Four spin-½ fermions in a triple well, in one dimension

Four spin-½ fermions (ħ = m = 1) move in the continuum on the whole line, in the potential v(x) = −5 exp(−(x + 2.5)²) − 5 exp(−x²) − 4 exp(−(x − 2.5)²). They have the Gaussian repulsion w(r) = 4 exp(−r²). E is the lowest singlet, and E′ the lowest triplet.

Bounds, including those on v, orbital energies and Onsager's cost, are rounded outwards (lower ones down, upper ones up). Gaps come from the printed numbers.

Cutting the line at ±14 with Neumann conditions can only lower E, and v ≥ −0.001 outside. With one, two, three or four particles out there, their repulsion dropped and the rest bounded as below, the energy is at least −10.018 − 0.001 = −10.019, −7.288 − 2 × 0.001 = −7.290, −3.772 − 3 × 0.001 = −3.775 or −4 × 0.001 = −0.004. So a lower bound for |x| < 14 holds on the whole line, up to −10.019.

Inside the cuts, orbitals 1 to 6 have energies of at least −3.772, −3.612, −2.845, −1.816, −1.211, −0.610. Dropping w gives E ≥ −2 × 3.772 − 2 × 3.612 = −14.768.

Onsager: w is positive definite, so the four particles with countercharges 1, 1 and 0.8 at −2.5, 0 and 2.5 have energy ≥ 0, self-terms included. In place of their repulsion, v gains w(|x + 2.5|) + w(|x|) + 0.8w(|x − 2.5|), at a cost of ½(4 + 1² + 1² + 0.8²)w(0) + 1.8w(2.5) + 0.8w(5) ≤ 13.294. The new levels inside the cuts give E ≥ −2 × 0.643 − 2 × 0.443 − 13.294 = −15.466, worse than dropping w.

A preliminary trial state gives E ≤ −10.81. Bazley's inequality w ≥ P[P(w + c)⁻¹P]⁻¹P − c holds for any projection P and shift c > 0. If P keeps the orbital products with energy under the cutoff −10.81 + 6c, all others stay at or above −10.81, and a finite matrix gives the bound. Projected singly, the pairs in the orbitals (1,1,2,2), even or odd under exchange, would trade means for harmonic means:
pair | number | ⟨w⟩ | 1/⟨1/(w + 0.1)⟩ − 0.1
(1,1) even | 1 | 1.604 | 0.186
(1,2) odd | 3 | 1.365 − 1.235 ≈ 0.130 | 0.031
(1,2) even | 1 | 1.365 + 1.235 ≈ 2.600 | 0.734
(2,2) even | 1 | 1.644 | 0.146
First order is about −14.768 + 1.604 + 3 × 0.130 + 2.600 + 1.644 ≈ −8.530. The cutoff −10.21 keeps 64 singlets and gives −11.671. The best trial state's main configurations in the first eight orbitals have these uncertified weights.
orbitals | energy | in that matrix's lowest state | in the best trial state
(1,1,2,3) | −2 × 3.772 − 3.612 − 2.845 = −14.001 | 0.9268 | 0.7836
(1,2,2,3) | −3.772 − 2 × 3.612 − 2.845 = −13.841 | 0.0036 | 0.0448
(1,1,2,2) | −2 × 3.772 − 2 × 3.612 = −14.768 | 0.0158 | 0.0238
(2,3,4,4) | −3.612 − 2.845 − 2 × 1.816 = −10.089 | left out | 0.0158
(1,2,3,6) | −3.772 − 3.612 − 2.845 − 0.610 = −10.839 | 0.0065 | 0.0151
(1,1,2,4) | −2 × 3.772 − 3.612 − 1.816 = −12.972 | 0.0141 | 0.0120
(1,2,3,4) | −3.772 − 3.612 − 2.845 − 1.816 = −12.045 | 0.0026 | 0.0117
all others | – | 0.0306 | 0.0932

Rayleigh–Ritz with walls at ±14 gives upper bounds, and gaps are relative to w's effect, 3.72.
c | cutoff | Neumann states | lower | upper | gap | time
0.1 | −10.21 | 64 | −11.68 | −10.83 | 23% | 60 ms
0.3 | −9.01 | 168 | −11.24 | −10.98 | 7.0% | 0.095 s
0.7 | −6.61 | 771 | −11.090 | −11.045 | 1.2% | 0.43 s
At the fixed cutoff −9.01, c = 0.015 gives −11.65, c = 0.15 gives −11.32, c = 0.3 gives −11.24 and c = 0.33 gives −11.23. Altogether −11.090 ≤ E ≤ −11.045.

The same method encloses the other states.
state | bound without w (inside the cuts) | main orbitals and weight | lower | upper | minus E
lowest triplet | −14.001 | (1,1,2,3), 81% | −11.084 | −11.032 | [−0.039, 0.058]
lowest quintet | −12.045 | (1,2,3,4), 85% | −10.289 | −10.229 | [0.756, 0.861]

Other repulsions give:
w | E | E′ − E (≥ 0 by Lieb–Mattis)
0.4 exp(−r²) | [−14.1543, −14.1503] | [0.4846, 0.4910]
exp(−r²) | [−13.315, −13.302] | [0.1163, 0.1382]
2 exp(−r²) | [−12.467, −12.421] | [0, 0.065]
6 exp(−r²) | [−10.13, −9.92] | [0, 0.25]